The second gap of the optical superlattice −3 cos 4x − 2.5 cos 6x

An atom on the infinite line has H = −d²/dx² + V with V = −3 cos 4x − 2.5 cos 6x, of period π, in recoil units. Bound the gap between bands 2 and 3.

Bounds are rounded outwards (lower ones down, upper ones up). Percentages, and bounds on the gap for this V, come from the printed numbers.

V is even, so by Floquet theory gap n lies between the levels aₙ and bₙ that grow out of cos nx and sin nx. Here they are a₂ and b₂, of period π. Adding the amplitudes gives V ≥ v = −5.5.

a₂ is the second level among 1, cos 2x, cos 4x, …, where
V × 1 = −3 cos 4x − 2.5 cos 6x
V cos 2x = −1.5 cos 2x − 1.25 cos 4x − 1.5 cos 6x − 1.25 cos 8x
V cos 4x = −1.5 − 1.25 cos 2x − 1.5 cos 8x − 1.25 cos 10x
Twice the mean of f(H − E)g, for f and g up to cos 4x, is the matrix

  [−2E, 0, −3]
  [0, 2.5 − E, −1.25]
  [−3, −1.25, 16 − E]

At E = 2.4 its pivots in Gaussian elimination (exact in sign) are −4.80, 0.100 and −0.150. As two are negative, min–max gives a₂ < 2.4. On the omitted waves H − E ≥ q² + v − E, where q ≥ 6 is the wave number. So the Schur complement is at least the matrix minus Σ uuᵀ/(q² + v − E), with u each wave's column of couplings. For the lower bound take E = 2.3:

omitted | u | denominator
cos 6x | (−2.5, −1.5, 0) | 36 − 5.5 − 2.3 = 28.2
cos 8x | (0, −1.25, −1.5) | 64 − 5.5 − 2.3 = 56.2
cos 10x | (0, 0, −1.25) | 100 − 5.5 − 2.3 = 92.2

The entries that change are
(1, 1): −4.6 − 6.25/28.2 ≈ −4.82163
(1, 2): 0 − 3.75/28.2 ≈ −0.13298
(2, 2): 0.2 − 2.25/28.2 − 1.5625/56.2 ≈ 0.09241
(2, 3): −1.25 − 1.875/56.2 ≈ −1.28336
(3, 3): 13.7 − 2.25/56.2 − 1.5625/92.2 ≈ 13.64302

The pivots become −4.82, 0.0961 and 0.506. As only one is negative, a₂ ≥ 2.3.

b₂ is the lowest level among sin 2x, sin 4x, sin 6x, …, where
V sin 2x = 1.5 sin 2x + 1.25 sin 4x − 1.5 sin 6x − 1.25 sin 8x
V sin 4x = 1.25 sin 2x − 1.5 sin 8x − 1.25 sin 10x
V sin 6x = −1.5 sin 2x − 1.5 sin 10x − 1.25 sin 12x
Up to sin 6x the matrix is

  [5.5 − E, 1.25, −1.5]
  [1.25, 16 − E, 0]
  [−1.5, 0, 36 − E]

At E = 5.29 its pivots are 0.210, 3.27 and −4.39. As one is negative, b₂ < 5.29. For the lower bound take E = 5.25:

omitted | u | denominator
sin 8x | (−1.25, −1.5, 0) | 64 − 5.5 − 5.25 = 53.25
sin 10x | (0, −1.25, −1.5) | 100 − 5.5 − 5.25 = 89.25
sin 12x | (0, 0, −1.25) | 144 − 5.5 − 5.25 = 133.25

The entries that change are
(1, 1): 0.25 − 1.5625/53.25 ≈ 0.220657
(1, 2): 1.25 − 1.875/53.25 ≈ 1.214789
(2, 2): 10.75 − 2.25/53.25 − 1.5625/89.25 ≈ 10.690239
(2, 3): 0 − 1.875/89.25 ≈ −0.021008
(3, 3): 30.75 − 2.25/89.25 − 1.5625/133.25 ≈ 30.713064

The pivots become 0.221, 4.00 and 3.56. As none is negative, b₂ ≥ 5.25.

So 2.85 ≤ b₂ − a₂ ≤ 2.99. With other numbers of waves in each sector:

waves | a₂ | b₂ | uncertainty/gap | time
2 | [2.26, 2.51] | [5.24, 5.36] | 13% | 3 ms
3 | [2.303, 2.400] | [5.259, 5.281] | 4.0% | 2 ms
4 | [2.312, 2.346] | [5.26142, 5.26154] | 1.2% | 2 ms
5 | [2.31560, 2.31592] | [5.261427, 5.261489] | 0.013% | 2 ms
6 | [2.315616, 2.315671] | [5.2614299, 5.2614325] | 0.0020% | 2 ms
7 | [2.3156187, 2.3156236] | [5.26142997, 5.26142998] | 0.00017% | 2 ms

The gap therefore lies in [2.94580637, 2.94581128].

Perturbatively, a₂ − b₂ is about twice the amplitude for scattering from wave number −2 to 2. Keeping only forward steps:
−2 → 2: −1.5
Twice that is about −3.00, which is 1.02 times the true value.

Changing one amplitude:

amplitude of cos 6x | a₂ − b₂
2.5 | [−2.95, −2.94]
0 | [−3.00, −2.99]
−1.25 | [−2.99, −2.98]
−2.5 | [−2.95, −2.94]
−5 | [−2.82, −2.81]
−7.5 | [−2.63, −2.62]